Stacking of close-packed layers, with J₁, J₂, J₃, J₅ and K

An infinite stack of close-packed layers has each layer in position A, B or C, unlike the one below. Let σᵢ = +1 if the step to layer i is A→B, B→C or C→A, and −1 otherwise. The energy is the sum over i of w = −J₁σᵢ₋₁σᵢ − J₂σᵢ₋₂σᵢ − J₃σᵢ₋₃σᵢ − J₅σᵢ₋₅σᵢ − Kσᵢ₋₅σᵢ₋₃σᵢ₋₂σᵢ. Bound the least energy per layer, E₀, over all sequences, for (J₁, J₂, J₃, J₅, K) = (−2, −3, −2, −1, −2), (−4, −5, −3, 2, −6) and (−1, −4, −2, −1, −2).

Call a layer h if its two neighbours have the same position, and c otherwise. Then σ changes sign exactly at the h layers, so the letters fix every term. A sequence is a walk v → v′ on 16 states, the last four symbols, and w(x) is the cost of appending x. For any function u, u(v′) − u(v) telescopes, so E₀ ≥ min [w + u(v′) − u(v)] over all steps. Any cycle's mean cost is an upper bound, and the best u reaches the minimum mean cycle.

For (−2, −3, −2, −1, −2), no step is cheaper than appending h to cccc, so E₀ ≥ −2 − 3 − 2 − 1 − 2 = −10. Howard's policy iteration chooses one step p from each state, at first the cheapest. It keeps the best cycle, reroutes the states that miss it, and solves u(v) = w − (cycle mean) + u(v′) along p. The next round takes the steps of least w + u(v′). The table gives each round's p, after rerouting, and its u.

v | w(c) | w(h) | p₁ | u₁ | p₂ | u₂ | p₃ | u₃ | p₄ | u₄
cccc | 10 | −10 | h | −17 | h | 0 | h | −92/7 | h | −92/7
ccch | −6 | 6 | c | −8 | c | 8 | c | −38/7 | c | −38/7
cchc | 4 | −4 | h | −3 | h | 12 | h | −12/7 | h | −12/7
cchh | 0 | 0 | c | −6 | h | 14 | h | −2/7 | c | −6/7
chcc | 4 | −4 | h | −5 | c | 12 | c | −4/7 | h | −8/7
chch | 0 | 0 | c | 0 | h | 14 | h | 0 | h | 0
chhc | 2 | −2 | h | −7 | c | 12 | c | −20/7 | h | −22/7
chhh | 2 | −2 | h | −9 | h | 12 | h | −18/7 | h | −18/7
hccc | 4 | −4 | h | −11 | c | 6 | c | −48/7 | h | −50/7
hcch | 0 | 0 | c | −2 | h | 16 | c | 4/7 | c | 4/7
hchc | 2 | −2 | h | −1 | c | 16 | h | 2/7 | h | 2/7
hchh | 2 | −2 | h | −10 | h | 12 | h | −16/7 | h | −16/7
hhcc | 10 | −10 | h | −11 | h | 8 | h | −50/7 | h | −50/7
hhch | −6 | 6 | c | −6 | c | 12 | c | −24/7 | c | −24/7
hhhc | 4 | −4 | h | −9 | h | 10 | h | −36/7 | h | −36/7
hhhh | 0 | 0 | c | −8 | c | 12 | c | −20/7 | c | −20/7

Gaps are relative to the full range of the energy per layer, from the minimum to the maximum mean cycle, 86/7.
Round 1: repeating (ch) = 4H gives E₀ ≤ −1. The worst step, chch → hchh, gives E₀ ≥ −10, a gap of 73%.
Round 2: repeating (hchhhhchcccc) = 36R gives E₀ ≤ −2. A worst step, hcch → cchc, gives E₀ ≥ 12 − 16 = −4, a gap of 16%.
Round 3: repeating (hhhchch) = 14H gives E₀ ≤ −16/7. The worst step, chcc → hcch, gives E₀ ≥ −4 + 4/7 + 4/7 = −20/7, a gap of 4.7%.
Round 4: repeating (hhhchch) = 14H gives E₀ ≤ −16/7. Take u = u₄. Then no excess Δ = w + u(v′) − u(v) + 16/7 is negative:

v | u | Δ(c) | Δ(h)
cccc | −92/7 | 86/7 | 0
ccch | −38/7 | 0 | 90/7
cchc | −12/7 | 48/7 | 0
cchh | −6/7 | 0 | 4/7
chcc | −8/7 | 2/7 | 0
chch | 0 | 18/7 | 0
chhc | −22/7 | 2/7 | 0
chhh | −18/7 | 12/7 | 0
hccc | −50/7 | 2/7 | 0
hcch | 4/7 | 0 | 6/7
hchc | 2/7 | 20/7 | 0
hchh | −16/7 | 24/7 | 0
hhcc | −50/7 | 86/7 | 0
hhch | −24/7 | 0 | 66/7
hhhc | −36/7 | 30/7 | 0
hhhh | −20/7 | 0 | 16/7

Δ vanishes along hhhh → hhhc → hhch → hchc → chch → hchh → chhh → hhhh, which repeats (chchhhh), the polytype 14H with layers ABCBABABACABAB, so E₀ = (3J₁ + J₂ − J₃ − J₅ + 5K)/7 = −16/7. No other cycle ties. A cheapest fault, …(chchhhh) chchhhchchhhh (chchhhh)…, pays 12/7 on chhh → hhhc. Now vary J₃ alone. As E₀ is concave, certificates at the crossings and limits (not shown) prove the whole table.

a ground state | E₀ | range
(h) = 2H | 2 + J₃ | J₃ ≤ −5
(cchch) = 15R | 3J₃/5 | −5 ≤ J₃ ≤ −4
(cchchhhhch) = 10H | (J₃ − 8)/5 | −4 ≤ J₃ ≤ −17/6
(chchhhh) = 14H | (−18 − J₃)/7 | −17/6 ≤ J₃ ≤ −1/2
(chchh) = 10H | (−14 − 3J₃)/5 | −1/2 ≤ J₃ ≤ 7
(chh) = 9R | −J₃ | J₃ ≥ 7

For (−4, −5, −3, 2, −6), no step is cheaper than appending h to cccc, so E₀ ≥ −4 − 5 − 3 + 2 − 6 = −16.

v | w(c) | w(h) | p₁ | u₁ | p₂ | u₂ | p₃ | u₃
cccc | 16 | −16 | h | −72/5 | h | −16 | h | −48/5
ccch | −8 | 8 | c | −16/5 | c | −32/5 | c | −4/5
cchc | 14 | −14 | h | 0 | h | −24/5 | h | 0
cchh | −6 | 6 | c | −24/5 | c | −16/5 | c | 24/5
chcc | 8 | −8 | h | 8/5 | h | 0 | h | 32/5
chch | 0 | 0 | c | 46/5 | h | 14/5 | h | 34/5
chhc | −2 | 2 | c | −18/5 | c | −18/5 | c | 18/5
chhh | 10 | −10 | h | −72/5 | h | 0 | h | 12/5
hccc | 8 | −8 | h | −32/5 | h | −8 | h | −8/5
hcch | 0 | 0 | c | 24/5 | c | 8/5 | c | 36/5
hchc | −2 | 2 | c | 22/5 | c | 22/5 | c | 58/5
hchh | 10 | −10 | h | −98/5 | h | −18/5 | h | −2/5
hhcc | 16 | −16 | h | −32/5 | h | −8 | h | −8/5
hhch | −8 | 8 | c | 6/5 | h | 54/5 | c | 54/5
hhhc | 14 | −14 | h | −8 | h | 16/5 | h | 4
hhhh | −6 | 6 | c | −46/5 | c | 18/5 | c | 26/5

Gaps are relative to the full range, 116/5.
Round 1: repeating (hcchc) = 15R gives E₀ ≤ −24/5. The worst step, chch → hchh, gives E₀ ≥ −98/5 − 46/5 = −144/5, a gap of 103%.
Round 2: repeating (hchhh) = 15R gives E₀ ≤ −32/5. The worst step, hhch → hchc, gives E₀ ≥ −8 + 22/5 − 54/5 = −72/5, a gap of 34%.
Round 3: repeating (hhhhchcchc) = 10H gives E₀ ≤ −36/5. Take u = u₃. Then no excess Δ = w + u(v′) − u(v) + 36/5 is negative:

v | u | Δ(c) | Δ(h)
cccc | −48/5 | 116/5 | 0
ccch | −4/5 | 0 | 104/5
cchc | 0 | 138/5 | 0
cchh | 24/5 | 0 | 54/5
chcc | 32/5 | 36/5 | 0
chch | 34/5 | 12 | 0
chhc | 18/5 | 0 | 82/5
chhh | 12/5 | 94/5 | 0
hccc | −8/5 | 36/5 | 0
hcch | 36/5 | 0 | 24/5
hchc | 58/5 | 0 | 22/5
hchh | −2/5 | 106/5 | 0
hhcc | −8/5 | 116/5 | 0
hhch | 54/5 | 0 | 4
hhhc | 4 | 78/5 | 0
hhhh | 26/5 | 0 | 66/5

Δ vanishes along hhch → hchc → chcc → hcch → cchc → chch → hchh → chhh → hhhh → hhhc → hhch, which repeats (cchchhhhch), the polytype 10H with layers ABCACBCBCB, so E₀ = (J₁ + J₂ + J₃ − 3J₅ + 3K)/5 = −36/5. No other cycle ties. A cheapest fault, …(cchchhhhch) hhhch (cchchhhhch)…, pays 4 on hhch → hchh. Now vary J₂ alone.

a ground state | E₀ | range
(ch) = 4H | 6 + J₂ | J₂ ≤ −39/2
(cchch) = 15R | (3J₂ − 9)/5 | −39/2 ≤ J₂ ≤ −11
(cchchhhhch) = 10H | (J₂ − 31)/5 | −11 ≤ J₂ ≤ −3
(chhhh) = 15R | (−37 − J₂)/5 | −3 ≤ J₂ ≤ 21/2
(h) = 2H | 1 − J₂ | J₂ ≥ 21/2

For (−1, −4, −2, −1, −2), no step is cheaper than appending h to cccc, so E₀ ≥ −1 − 4 − 2 − 1 − 2 = −10.

v | w(c) | w(h) | p₁ | u₁
cccc | 10 | −10 | h | −16
ccch | −8 | 8 | c | −8
cchc | 4 | −4 | h | −2
cchh | −2 | 2 | c | −6
chcc | 4 | −4 | h | −4
chch | −2 | 2 | c | 0
chhc | 2 | −2 | h | −6
chhh | 0 | 0 | c | −6
hccc | 4 | −4 | h | −10
hcch | −2 | 2 | c | −2
hchc | 2 | −2 | h | 0
hchh | 0 | 0 | c | −4
hhcc | 10 | −10 | h | −10
hhch | −8 | 8 | c | −6
hhhc | 4 | −4 | h | −8
hhhh | −2 | 2 | c | −8

Round 1: repeating (ch) = 4H gives E₀ ≤ −2. Take u = u₁. Then no excess Δ = w + u(v′) − u(v) + 2 is negative:

v | u | Δ(c) | Δ(h)
cccc | −16 | 12 | 0
ccch | −8 | 0 | 12
cchc | −2 | 4 | 0
cchh | −6 | 0 | 4
chcc | −4 | 0 | 0
chch | 0 | 0 | 0
chhc | −6 | 0 | 0
chhh | −6 | 0 | 0
hccc | −10 | 0 | 0
hcch | −2 | 0 | 0
hchc | 0 | 0 | 0
hchh | −4 | 0 | 0
hhcc | −10 | 12 | 0
hhch | −6 | 0 | 12
hhhc | −8 | 4 | 0
hhhh | −8 | 0 | 4

Δ vanishes along chch → hchc → chch, which repeats (ch), the polytype 4H with layers ABCB, so E₀ = J₂ − K = −2. Other cycles, such as (cchh) = 12R, (cchch) = 15R, (chchh) = 10H and (ccchch) = 18R, have no excess either. In all, 24 steps on 16 states lie on such cycles. The largest eigenvalue of their adjacency matrix is the root 1.6180 of x² − x − 1, whose logarithm, 0.481, is the residual entropy per layer. Now vary J₃ alone.

a ground state | E₀ | range
(cch) = 6H | (4 + 3J₃)/3 | J₃ ≤ −16/3
(cchch) = 15R | (3J₃ − 4)/5 | −16/3 ≤ J₃ ≤ −2
(chchh) = 10H | (−16 − 3J₃)/5 | −2 ≤ J₃ ≤ 8
(chh) = 9R | −J₃ | J₃ ≥ 8